Which solvable potential comes closest to a linear potential with an exponential centre?

In the continuum in three dimensions, H = −∇² + V(r) (ħ = 1, mass ½), with V(r) = r − 10e^(−r). With n radial nodes, bound the levels (n = 0, ℓ = 0), (n = 0, ℓ = 1), (n = 1, ℓ = 0) and (n = 1, ℓ = 1) by pointwise comparison with solvable potentials. Errors, in brackets, are relative to the kinetic energy.

Bounds are rounded outwards (lower ones down, upper ones up). Errors and the gap come from the printed numbers.

Let U be V plus the centrifugal term. If U − W ≥ c everywhere, min–max puts each level above c plus W's level, and U − W ≤ c puts it below. Each c is proved in interval arithmetic, for rounded parameters. Only some of the forms tried are listed. On each side the last is the best, leaving aside any that barely improves on a simpler one. Errors are measured from the middle of the node count's interval.

For n = 0, ℓ = 0, U = r − 10e^(−r), and a validated node count gives −1.171 < E < −1.170, with a kinetic energy near 2.12.
- The Coulomb form, W = s(s − 1)/r² − b/r, has the level −b²/(2n + 2s)². With s = 1 and b = 2.9: W = −2.9/r and U − W ≥ −0.124, tightest at r ≈ 0.70. Adding −(2.9/2)² ≈ −2.103 gives E ≥ −2.23 (50%).
- The Pöschl–Teller form, W = α²s(s − 1)/sinh²(αr) − α²b(b + 1) sech²(αr), has the level −α²(b − s − 2n)² if b > s + 2n. With α = 0.99, s = 0.93 and b = 2.34: W = −0.06380451/sinh²(0.99r) − 7.66006956 sech²(0.99r) and U − W ≥ 0.6, tightest at r ≈ 0.32 and 1.2. Adding −(0.99·1.41)² ≈ −1.949 gives E ≥ −1.35 (8.5%).
- From below, the search found no gain from moving s away from 1 in the Coulomb form.
- The oscillator form, W = s(s − 1)/r² + b²r², has the level b(4n + 2s + 1). With s = 1 and b = 1.56: W = 2.4336r² and U − W ≤ −5.11, tightest at r ≈ 0.98. Adding 1.56·3 ≈ 4.680 gives E ≤ −0.43 (35%).
- The trigonometric Rosen–Morse form, W = s(s − 1)α²/sin²(αr) − bα cot(αr), has the level −b²/(2n + 2s)² + α²(n + s)² inside a wall at π/α. With α = 1, s = 1.38 and b = 3.72: W = 0.5244/sin²(r) − 3.72 cot(r) and U − W ≤ −0.956, tightest at r ≈ 0.37 and 1.3. Adding 1.38² − (3.72/2.76)² ≈ 0.088 gives E ≤ −0.86 (15%).
- From above, the search found no gain from moving s away from 1 in the oscillator form.
The gap is 23%. This is how far the two best curves lie from U:
r | 0.23 | 0.49 | 0.89 | 1.4 | 2.1
probability inside r | 2% | 15% | 50% | 84% | 98%
Pöschl–Teller, below | 0.170 | 0.121 | 0.079 | 0.049 | 0.744
trigonometric Rosen–Morse, above | 0.961 | 0.074 | 0.116 | 0.008 | 1.048

For n = 0, ℓ = 1, U = r − 10e^(−r) + 2/r², and a validated node count gives 1.4486 < E < 1.4487, with a kinetic energy near 2.34.
- Coulomb, with s = 2 and b = 6.2: W = 2/r² − 6.2/r and U − W ≥ 3.343, tightest at r ≈ 1.3. Adding −(6.2/4)² ≈ −2.403 gives E ≥ 0.94 (22%).
- Pöschl–Teller, with α = 0.62, s = 1.8 and b = 3.82: W = 0.553536/sinh²(0.62r) − 7.07772656 sech²(0.62r) and U − W ≥ 2.9413, tightest at r ≈ 0.76 and 1.9. Adding −(0.62·2.02)² ≈ −1.5685 gives E ≥ 1.372 (3.3%).
- Oscillator, with s = 2 and b = 0.969: W = 2/r² + 0.938961r² and U − W ≤ −2.822, tightest at r ≈ 1.6. Adding 0.969·5 ≈ 4.845 gives E ≤ 2.03 (25%).
- Trigonometric Rosen–Morse, with α = 0.47, s = 2.59 and b = 8.34: W = 0.90968829/sin²(0.47r) − 3.9198 cot(0.47r) and U − W ≤ 2.6155, tightest at r ≈ 0.83 and 1.9. Adding 1.2173² − (8.34/5.18)² ≈ −1.1104 gives E ≤ 1.506 (2.5%).

For n = 1, ℓ = 0, U = r − 10e^(−r), and a validated node count gives 2.503 < E < 2.504, with a kinetic energy near 2.23.
- Pöschl–Teller, with α = 0.64, s = 0.89 and b = 4.34: W = −0.04009984/sinh²(0.64r) − 9.49272576 sech²(0.64r) and U − W ≥ 3.106, tightest at r ≈ 0.32 and 2.4. Adding −(0.64·1.45)² ≈ −0.861 gives E ≥ 2.24 (12%).
- Oscillator, with s = 1 and b = 0.662: W = 0.438244r² and U − W ≤ −1.02, tightest at r ≈ 2.3. Adding 0.662·7 ≈ 4.634 gives E ≤ 3.62 (50%).
- Trigonometric Rosen–Morse, with α = 0.53, s = 1.64 and b = 6.14: W = 0.29483264/sin²(0.53r) − 3.2542 cot(0.53r) and U − W ≤ 2.187, tightest at r ≈ 0.43 and 2.6. Adding 1.3992² − (6.14/5.28)² ≈ 0.605 gives E ≤ 2.80 (13%).

For n = 1, ℓ = 1, U = r − 10e^(−r) + 2/r², and a validated node count gives 3.8229 < E < 3.8230, with a kinetic energy near 2.29.
- Coulomb, with s = 2 and b = 9.2: W = 2/r² − 9.2/r and U − W ≥ 5.245, tightest at r ≈ 1.9. Adding −(9.2/6)² ≈ −2.351 gives E ≥ 2.89 (41%).
- Pöschl–Teller, with α = 0.43, s = 1.7 and b = 6.08: W = 0.220031/sinh²(0.43r) − 7.95927936 sech²(0.43r) and U − W ≥ 4.718, tightest at r ≈ 0.75 and 3.2. Adding −(0.43·2.38)² ≈ −1.047 gives E ≥ 3.67 (6.7%).
- Oscillator, with s = 2 and b = 0.503: W = 2/r² + 0.253009r² and U − W ≤ 0.226, tightest at r ≈ 3.0. Adding 0.503·9 ≈ 4.527 gives E ≤ 4.76 (41%).
- Trigonometric Rosen–Morse, with α = 0.35, s = 2.74 and b = 10: W = 0.584031/sin²(0.35r) − 3.5 cot(0.35r) and U − W ≤ 3.9629, tightest at r ≈ 0.86 and 3.4. Adding 1.309² − (10/7.48)² ≈ −0.0738 gives E ≤ 3.890 (2.9%).

By these comparisons, the step from (n = 0, ℓ = 1) up to (n = 1, ℓ = 0) is between 0.73 and 1.43, which proves their order.